Exactly solvable pieces for the SU(6) Heisenberg model on the J₁–J₂ triangular lattice, J = (1, 1/3)

SU(6) spins, each with six colours, sit on the infinite J₁–J₂ triangular lattice. Its 2D cell has one site (A), and A(1,0) is A shifted by (1,0) cells. Each cell's six bonds form two symmetry classes:
class 1, J₁ = 1: A–A(1,0), A–A(0,1), A–A(1,−1) (first neighbours, making a connected net)
class 2, J₂ = 1/3: A–A(1,1), A–A(2,−1), A–A(1,−2) (second neighbours, making separate nets)
H = Σ J Pᵢⱼ counts each bond once, and Pᵢⱼ swaps two sites' colours. Bound the ground-state energy per site, e.

Decimal bounds are rounded outwards (lower ones down, upper ones up). Gaps and percentages come from the printed numbers.

Let pₖ be the mean of ⟨P⟩ over class k. The classes have 3 and 3 bonds per site, so e = 3p₁ + p₂. An operator inequality on a small piece, averaged over its symmetry copies, constrains p₁ and p₂ in any state. Minimizing e under such constraints gives a lower bound. A piece's sites are numbered as listed. The sum C of all swaps within a set equals Σ (column − row) over the boxes of its Young diagram, which has at most six rows, and subsets' diagrams combine by the Littlewood–Richardson rule. Diagrams are given by row lengths, in the order of the C terms.

Single bonds allow −1 ≤ p₁, p₂ ≤ 1, so e ≥ −4, with the optimum p = (−1, −1).

Stars.
(a) On the six-arm star {A, A(1,0), A(−1,0), A(0,1), A(0,−1), A(1,−1), A(−1,1)}, P₁₂+P₁₃+P₁₄+P₁₅+P₁₆+P₁₇ = C(1…7) − C(2…7) has minimum −5, at [2,1⁵] [2,1⁴] (C = −14, −9), and next −4, for example at [2,2,1³] [2,2,1,1] (C = −9, −5). Its six bonds of class 1 give 6p₁ ≥ −5, which the last optimum's −6 violates.
(b) On the twelve-arm star {A, A(1,0), A(−1,0), A(0,1), A(0,−1), A(1,1), A(1,−1), A(−1,1), A(−1,−1), A(2,−1), A(−2,1), A(1,−2), A(−1,2)}, P₁₂+P₁₃+P₁₄+P₁₅+P₁₆+P₁₇+P₁₈+P₁₉+P₁,₁₀+P₁,₁₁+P₁,₁₂+P₁,₁₃ = C(1…13) − C(2…13) has minimum −5, at [3,3,2³,1] [3,3,2³] (C = −17, −12), [3³,2,1,1] [3³,2,1] (C = −14, −9), [4,2⁴,1] [4,2⁴] (C = −15, −10) and others, and next −4. Its six class-1 and six class-2 bonds give 6p₁ + 6p₂ ≥ −5, which the last optimum's −12 violates.
By (a) and (b), e = (1/3)(6p₁) + (1/6)(6p₁ + 6p₂) ≥ −5/3 − 5/6 = −5/2, now at p = (−5/6, 0).

Simplices gain nothing, as p = (−5/6, 0) still satisfies all 5 inequalities kept for these pieces, which aren't listed here.

Complete multipartite pieces.
(c) On the complete bipartite graph of 2 + 6 sites {A, A(1,0), A(0,1), A(0,−1), A(1,1), A(1,−1), A(−1,1), A(2,−1)}, P₁₃+P₁₄+P₁₅+P₁₆+P₁₇+P₁₈+P₂₃+P₂₄+P₂₅+P₂₆+P₂₇+P₂₈ = C(1…8) − C(3…8) − C(1,2) has minimum −8, at [2,2,1⁴] [2,2,1,1] [1,1] (C = −14, −5, −1) and [3,1⁵] [3,1³] [1,1] (C = −12, −3, −1), and next −6, for example at [2³,1,1] [2³] [1,1] (C = −10, −3, −1). Its eight class-1 and four class-2 bonds give 8p₁ + 4p₂ ≥ −8, which the last optimum's −20/3 satisfies.
They gain nothing, as p = (−5/6, 0) still satisfies all 9 inequalities kept for these pieces. The others aren't listed here.

Pieces with weighted inner bonds.
(d) On the tetrahedron {A, A(1,0), A(0,−1), A(−1,1)}, 3(P₁₂+P₁₃+P₁₄) − (P₂₃+P₂₄+P₃₄) = 3C(1…4) − 4C(2…4) has minimum −6, at [1⁴] [1³] (C = −6, −3), [2,1,1] [2,1] (C = −2, 0) and [3,1] [3] (C = 2, 3), and next 0. Its bonds 1–2, 1–3, 1–4 (class 1) and 2–3, 2–4, 3–4 (class 2), counted with their weights, give 9p₁ − 3p₂ ≥ −6, which the last optimum's −15/2 violates.
By (b) and (d), e = (1/4)(6p₁ + 6p₂) + (1/6)(9p₁ − 3p₂) ≥ −5/4 − 1 = −9/4, now at p = (−17/24, −1/8).

Trial states give upper bounds.
A group of n sites, antisymmetrized in n colours, has P = −1 inside. Between groups of n and m sites with s colours in common, ⟨P⟩ = s/(nm).
Colour {A, A(1,0), A(2,0), A(1,−1), A(2,−1)} with 1,2,3,4,5 and {A(0,1), A(1,1), A(−1,1), A(0,2), A(−1,2)} with 1,2,3,4,6, and repeat by (4,−2) and (1,2). Then p₁ = (14 × (−1) + 14 × 4/25 + 2 × 1/5)/30 = −142/375 and p₂ = (4 × (−1) + 18 × 4/25 + 8 × 1/5)/30 = 2/125, so e ≤ −28/25 = −1.12.
Colour {A, A(1,0), A(−1,0), A(0,1), A(0,−1), A(1,−1)} with 1,2,3,4,5,6, and repeat by (2,−2) and (1,2). Then p₁ = (9 × (−1) + 9 × 1/6)/18 = −5/12 and p₂ = (4 × (−1) + 14 × 1/6)/18 = −5/54, so e ≤ −145/108 < −1.3425.
Random colours have e = 2/3, and the second state gains 217/108 on that.

Each row keeps the pieces above it, except in the last column. Gaps run from the exact fractions above to the −145/108 of the second state, relative to that gain.
pieces added | inequalities kept for these pieces (the strongest for each left side) | e ≥ | gap | e ≥ from these and single bonds
single bonds | 4 | −4.0000 | 132% | −4.0000
stars | 7 | −2.5000 | 58% | −2.5000
simplices | 5 | −2.5000 | 58% | −4.0000
complete multipartite pieces | 9 | −2.5000 | 58% | −3.0000
pieces with weighted inner bonds | 162 | −2.2500 | 45% | −2.7369
The last column also rests on:
  7p₁ + 4p₂ ≥ −7, from weights 1 (1–3, 1–4, 1–5, 1–6, 1–7, 1–8, 2–3, 2–4, 2–5, 2–6, 2–7, 2–8) and −1 (1–2) on the 8-site piece {A, A(1,0), A(0,1), A(0,−1), A(1,1), A(1,−1), A(−1,1), A(2,−1)}
  for complete multipartite pieces, e = p₁ + (1/4)(8p₁ + 4p₂) ≥ −1 − 2 = −3
  for pieces with weighted inner bonds, e = (5/57)(9p₁ − 3p₂) + (6/19)(7p₁ + 4p₂) ≥ −10/19 − 42/19 = −52/19
Of the inequalities kept in all rows together, 178 aren't printed above, as no bound in the table needs them.

So −2.2500 ≤ e ≤ −1.3425. The second state leaves slack 35/18 in (b) and 91/36 in (d). Multiplied by 1/4 and 1/6, that is 54% and 46% of the gap of 49/54. With e ≤ −145/108, single bonds and the lettered inequalities force −0.709 ≤ p₁ ≤ −0.254; −0.579 ≤ p₂ ≤ 0.329. Separable pairs have p₁ ≥ 0, so there are entangled bonds in class 1.

Varying J₂ alone also uses:
  6p₂ ≥ −5, from equal weights on the six-arm star {A, A(1,1), A(−1,−1), A(2,−1), A(−2,1), A(1,−2), A(−1,2)}
The bound is then a broken line:
J₂ | optimal p | e ≥
0 to 1 | (−17/24, −1/8) | −17/8 − (3/8)J₂
1 to 2 | (0, −5/6) | −(5/2)J₂